From density inequalities to an energy bound: the mercury atom

The mercury atom has 80 electrons and a fixed nucleus, with H = Σᵢ(−½∇ᵢ² − 80/rᵢ) + W (continuum, nonrelativistic, atomic units), where W sums 1/rᵢⱼ over 3160 pairs. A state with density ρ has kinetic energy T ≥ K∫ρ^(5/3) with K = 2.235 (Lieb–Thirring, with Frank, Hundertmark, Jex and Nam's constant), and ⟨W⟩ ≥ D(ρ) − C∫ρ^(4/3) with C = 1.68 (Lieb–Oxford), where D is the Hartree energy. Use them to bound Hg's lowest energy E.

Bounds are rounded outwards (lower ones down, upper ones up). Gaps and percentages come from the printed numbers.

The Hartree–Fock determinant [Xe] 4f¹⁴ 5d¹⁰ 6s² ¹S gives E ≤ −18408. It has T = 18409 against K∫ρ^(5/3) = 13669, and a repulsion 345 below its Hartree energy against the allowance C∫ρ^(4/3) = 756 (ρ spherically averaged). So Lieb–Thirring gives away 4740, or 26% of T, and Lieb–Oxford 411.

Without W, Lieb–Thirring gives E ≥ −1.471 × 80² × 80^(1/3) ≥ −40566, where the exact shells give −80²(2/2 + 8/8 + 18/18 + 32/32 + 20/50) ≥ −28160. To keep W, use D(ρ) ≥ ∫Vρ − D(σ), which drops D(ρ − σ) ≥ 0. Here σ is a sum of Gaussians of charges q and radii a, with the potential V = Σq erf(r/a)/r. Then E ≥ 80μ − D(σ) + ∫min[Kρ^(5/3) − Cρ^(4/3) − (80/r − V + μ)ρ], minimized over ρ at each point. With (q, a) = (2.3, 0.012), (12.2, 0.058), (31.5, 0.19), (32.1, 0.63) and μ = −1.2, E ≥ −28228. That is still 68 below the bare shells.

Instead, apply Lieb–Thirring only to a share ε of T, just to tame the concave term, and keep the rest exact. As f(ρ) = εKρ^(5/3) − Cρ^(4/3) ≥ −C²ρ/(4εK), that costs about εT + 80C²/(4εK) = 18409ε + 25.3/ε, which suggests ε ≈ 0.037. The full bound is best at ε = 0.036, which leaves 80 electrons in h = −0.482∇² − 80/r + V − C²/(0.144K), a shift of about 8.77. Then (q, a) = (1.3, 0.011), (5.2, 0.043), (16.3, 0.12), (34.9, 0.36), (20.7, 1.1) gives D(σ) ≤ 7406.03 (the unrounded sum of self-energies near 61.3, 251, 883, 1350, 155 and cross terms near 172, 198, 142, 27.6, 750, 565, 110, 1692, 344, 704) and, per electron, the lower bounds 1s² −2840.59, 2s² −479.01, 2p⁶ −460.22, 3s² −118.43, 3p⁶ −109.68, 3d¹⁰ −93.40, 4s² −31.57, 4p⁶ −27.86, 4d¹⁰ −21.09, 4f¹⁴ −12.11, 5s² −12.03, 5p⁶ −10.86, 6s² −9.13, 5d¹⁰ −9.12, so E ≥ −12038.88 − 7406.03 ≥ −19445.

A better line under f is a tangent to its convex envelope g, taken at the local value of σ: f(ρ) ≥ g(σ) + g′(σ)(ρ − σ). For ε = 0.054, g = f above ρ = (C/(2εK))³ = 337, where the determinant has about 21 electrons. Now h = −0.473∇² − 80/r + V + g′(σ), with (q, a) = (0.17, 0.0056), (1.2, 0.013), (5.3, 0.045), (15.7, 0.12), (35.1, 0.35), (21.1, 1.1). The tables give its terms at a few radii (adding V's parts as rounded), and then its filled levels beside the unscreened ones.

r | σ | V | g′(σ)
0.01 | 73200 | 17 + 87 + 131 + 147 + 113 + 22 = 517 | 258
0.03 | 8860 | 6 + 40 + 116 + 145 + 113 + 22 = 442 | 39.8
0.1 | 1030 | 2 + 12 + 53 + 120 + 110 + 22 = 319 | −2.11
0.3 | 76.3 | 0.6 + 4.0 + 17.7 + 52.3 + 90.6 + 21.1 = 186.3 | −5.85
1 | 1.29 | 0.2 + 1.2 + 5.3 + 15.7 + 35.1 + 16.9 = 74.4 | −5.85
3 | 0.00168 | 0.06 + 0.40 + 1.77 + 5.23 + 11.70 + 7.03 = 26.19 | −5.85

subshell | electrons | −80²/(1.892n²) | determinant's orbital energy | level ≥
1s | 2 | −3383 | −2779 | −2720.30
2s | 2 | −846 | −471 | −464.11
2p | 6 | −846 | −452 | −448.00
3s | 2 | −376 | −113 | −114.13
3p | 6 | −376 | −104 | −106.36
3d | 10 | −376 | −88.1 | −91.62
4s | 2 | −211 | −25.6 | −28.40
4p | 6 | −211 | −21.7 | −24.94
4d | 10 | −211 | −14.6 | −18.45
4f | 14 | −211 | −5.01 | −9.60
5s | 2 | −135 | −4.18 | −9.08
5p | 6 | −135 | −2.85 | −7.95
5d | 10 | −135 | −0.714 | −6.19
6s | 2 | −94.0 | −0.261 | −6.16

With D(σ) ≤ 7442.61 (the unrounded sum of self-energies near 2.06, 44.2, 249, 819, 1404, 161 and cross terms near 16.3, 22.4, 25.1, 19.2, 3.68, 153, 176, 136, 26.0, 733, 595, 115, 1681, 338, 724) and ∫[σg′(σ) − g(σ)] ≤ 288.89, E ≥ −11504.86 − 7442.61 − 288.89 ≥ −19237. Other shares, with σ refitted, give:

ε | constant shift: E ≥ | tangent: E ≥ | gain
0.01 | −20777 | −20775 | 2
0.03 | −19469 | −19371 | 98
0.1 | −20329 | −19371 | 958
0.2 | −22712 | −19873 | 2839

Evaluating each step in the determinant splits the gap (uncertified):

step | constant, ε = 0.036 | tangent, ε = 0.054
Lieb–Oxford | 411 | 411
Lieb–Thirring on εT | 171 | 256
replacing f by a line | 438 | 149
D(ρ − σ) | 2 | 2
the rest (orbital relaxation, mesh and rounding) | 15 | 11

The pointwise, constant and tangent bounds miss the determinant by 53%, 5.6% and 4.5% of its energy. In the last, Lieb–Oxford causes 50% of the gap. The bound −19237 closes 91% of the bare shells' gap. Onsager's smearing, which needs no share of T, gives the best bound, E ≥ −18743. The pointwise, constant and tangent bounds took 0.6, 1 and 8 seconds, but the constant one started from the σ of Onsager's bound, which took 6.